The order of the low levels of Li₂H₂⁶⁺ (60° rhombus, R = 2 bohr)

Two electrons move in the continuum around fixed nuclei: H(1), Li(1), H(2) and Li(2) go round a rhombus of side R, whose angle at H(1) is 60°, where R = 2. In atomic units Ĥ = h₁ + h₂ + 1/r₁₂, with h = −∇²/2 − 1/r_H(1) − 3/r_Li(1) − 1/r_H(2) − 3/r_Li(2). Energies omit the nuclear repulsion, 4·3/2 + 9/2 + 1/3.464 ≈ 10.789. The point group is D2h, with H(1) at (1.73, 0, 0), Li(1) at (0, 1.00, 0), H(2) at (−1.73, 0, 0) and Li(2) at (0, −1.00, 0). Levels are numbered 1¹Ag, 2¹Ag, … in each sector. How much of their order can be proved?

Bounds are rounded outwards (lower ones down, upper ones up). Gaps come from the printed numbers.

The states of h below −2.36 are counted by the eigenvalues above 1 of its Birman–Schwinger kernel. Expanding that in 1540 Sturmians, with a bound on the rest, shows that eigenvalue number 13 is at most 0.974, so there are only 12: 4×ag + 2×b₂u + 2×b₃u + b₁u + b₁g + b₃g + b₂g. Gaussian orbitals |i⟩ approximate those, and 2×b₂u + 3×ag + b₁u + b₃u + b₁g + b₃g more allow for correlation. Bounds on their residuals prove h ≥ Σ eᵢ|i⟩⟨i| − 2.36(1 − P), where P projects on all 21. These are the main ones used below, with their radius about the centre of charge, their mean inverse distance from each kind of centre (which shows where they sit) and their e:

orbital | √⟨r²⟩ | ⟨1/r_H(1)⟩ | ⟨1/r_Li(1)⟩ | e
1ag | 1.09 | 0.51 | 1.69 | −7.132
1b₂u | 1.14 | 0.50 | 1.80 | −6.918
1b₃u | 1.54 | 0.74 | 0.67 | −4.018
2ag | 1.33 | 0.66 | 0.92 | −4.012
1b₁u | 1.5 | 0.49 | 0.71 | −3.645
3ag | 1.9 | 0.62 | 0.63 | −3.247
1b₁g | 1.8 | 0.52 | 0.69 | −3.056

Without repulsion a configuration has its bare energy, the sum of its e. A state with an electron outside P is only known to lie above −7.132 − 2.36 = −9.492, a ceiling on every bound from these orbitals. Bazley's projection restores part of the repulsion: by Cauchy–Schwarz, 1/r₁₂ is at least the operator that is (Q r₁₂ Q)⁻¹ on a set Q of configurations and 0 elsewhere, so that replacement lowers every level. Here Q holds all 441 products, and the true Ĥ in the same space gives upper bounds (27 s). Each gap is relative to the level's distance below the one-electron ion at −7.130.

level | leading configuration (uncertified) | its bare energy | lower | upper | gap
1¹Ag | (1ag)² 67% | −7.132 − 7.132 = −14.264 | −13.572 | −13.561 | 0.17%
1³B₂u | 1ag 1b₂u over 99% | −7.132 − 6.918 = −14.050 | −13.529 | −13.523 | 0.094%
1¹B₂u | 1ag 1b₂u 96% | −7.132 − 6.918 = −14.050 | −12.509 | −12.331 | 3.4%
2¹Ag | (1b₂u)² 65% | −6.918 − 6.918 = −13.836 | −12.458 | −12.286 | 3.3%
1³B₃u | 1ag 1b₃u 98% | −7.132 − 4.018 = −11.150 | −10.568 | −10.544 | 0.70%
1¹B₃u | 1ag 1b₃u 96% | −7.132 − 4.018 = −11.150 | −10.529 | −10.487 | 1.3%
1³Ag | 1ag 2ag 97% | −7.132 − 4.012 = −11.144 | −10.482 | −10.457 | 0.75%
3¹Ag | 1ag 2ag 89% | −7.132 − 4.012 = −11.144 | −10.372 | −10.295 | 2.4%
1³B₁g | 1b₂u 1b₃u 97% | −6.918 − 4.018 = −10.936 | −10.354 | −10.330 | 0.75%
1¹B₁g | 1b₂u 1b₃u 94% | −6.918 − 4.018 = −10.936 | −10.349 | −10.320 | 0.91%
2³B₂u | 1b₂u 2ag 97% | −6.918 − 4.012 = −10.930 | −10.283 | −10.260 | 0.73%
1³B₁u | 1ag 1b₁u 97% | −7.132 − 3.645 = −10.777 | −10.174 | −10.152 | 0.73%
2¹B₂u | 1b₂u 2ag 89% | −6.918 − 4.012 = −10.930 | −10.169 | −10.097 | 2.4%
1¹B₁u | 1ag 1b₁u 94% | −7.132 − 3.645 = −10.777 | −10.125 | −10.091 | 1.1%
1³B₃g | 1b₂u 1b₁u 93% | −6.918 − 3.645 = −10.563 | −9.966 | −9.946 | 0.71%
1¹B₃g | 1b₂u 1b₁u 87% | −6.918 − 3.645 = −10.563 | −9.965 | −9.943 | 0.78%
2³Ag | 1ag 3ag 92% | −7.132 − 3.247 = −10.379 | −9.848 | −9.825 | 0.85%
4¹Ag | 1ag 3ag 85% | −7.132 − 3.247 = −10.379 | −9.793 | −9.743 | 1.9%
3¹B₂u | 1b₂u 3ag 62% | −6.918 − 3.247 = −10.165 | −9.666 | −9.635 | 1.2%
3³B₂u | 1b₂u 3ag 68% | −6.918 − 3.247 = −10.165 | −9.662 | −9.643 | 0.76%
2³B₁g | 1ag 1b₁g 95% | −7.132 − 3.056 = −10.188 | −9.608 | −9.571 | 1.5%
2¹B₁g | 1ag 1b₁g 90% | −7.132 − 3.056 = −10.188 | −9.571 | −9.515 | 2.3%

The same calculation puts every other level at −9.492 or above, so exactly 12·1 + 10·3 = 42 states lie lower, counting each level's spin and spatial degeneracy. The proved order is 1¹Ag < 1³B₂u < {1¹B₂u, 2¹Ag} < 1³B₃u < 1¹B₃u < 1³Ag < {3¹Ag, 1³B₁g, 1¹B₁g} < 2³B₂u < {1³B₁u, 2¹B₂u, 1¹B₁u} < {1³B₃g, 1¹B₃g} < 2³Ag < 4¹Ag < {3¹B₂u, 3³B₂u} < {2³B₁g, 2¹B₁g}, with chains of overlapping enclosures in braces. Within braces, 1³B₁u lies below 1¹B₁u. Repulsion puts 3³B₂u below 2¹B₁g, although 1b₂u 3ag starts 0.023 above 1ag 1b₁g.

Separate Temple–Lehmann bounds with correlated Gaussians narrow 1¹Ag to [−13.562242, −13.5622303], 1³B₂u to [−13.52321502, −13.52320606], 1¹B₂u to [−12.3461676, −12.3461062] and 2¹Ag to [−12.300696, −12.300666]. That sharpens the order to 1¹Ag < 1³B₂u < 1¹B₂u < 2¹Ag < 1³B₃u < 1¹B₃u < 1³Ag < {3¹Ag, 1³B₁g, 1¹B₁g} < 2³B₂u < {1³B₁u, 2¹B₂u, 1¹B₁u} < {1³B₃g, 1¹B₃g} < 2³Ag < 4¹Ag < {3¹B₂u, 3³B₂u} < {2³B₁g, 2¹B₁g}. Within braces, 1³B₁u lies below 1¹B₁u.

Where one configuration makes up at least half of both a triplet and a singlet of the same symmetry, the best of these enclosures test Hund's rule. The means are those of the pure configuration in each spin:

configuration | levels | ⟨r₁₂⟩ | ⟨1/r₁₂⟩ | singlet − triplet | lower level
1ag 1b₂u | 1³B₂u, 1¹B₂u | 2.01, 0.736 | 0.528, 1.86 | [1.17703846, 1.17710882] | triplet
1ag 1b₃u | 1³B₃u, 1¹B₃u | 1.83, 1.72 | 0.630, 0.714 | [0.015, 0.081] | triplet
1ag 2ag | 1³Ag, 3¹Ag | 1.62, 1.56 | 0.713, 0.909 | [0.085, 0.187] | triplet
1b₂u 1b₃u | 1³B₁g, 1¹B₁g | 1.81, 1.80 | 0.636, 0.679 | [−0.019, 0.034] | undecided
1b₂u 2ag | 2³B₂u, 2¹B₂u | 1.70, 1.55 | 0.698, 0.896 | [0.091, 0.186] | triplet
1ag 1b₁u | 1³B₁u, 1¹B₁u | 1.78, 1.66 | 0.659, 0.760 | [0.027, 0.083] | triplet
1b₂u 1b₁u | 1³B₃g, 1¹B₃g | 1.76, 1.74 | 0.667, 0.727 | [−0.019, 0.023] | undecided
1ag 3ag | 2³Ag, 4¹Ag | 2.06, 2.02 | 0.583, 0.674 | [0.032, 0.105] | triplet
1b₂u 3ag | 3³B₂u, 3¹B₂u | 2.09, 2.04 | 0.595, 0.643 | [−0.023, 0.027] | undecided
1ag 1b₁g | 2³B₁g, 2¹B₁g | 1.95, 1.92 | 0.626, 0.705 | [0.000, 0.093] | undecided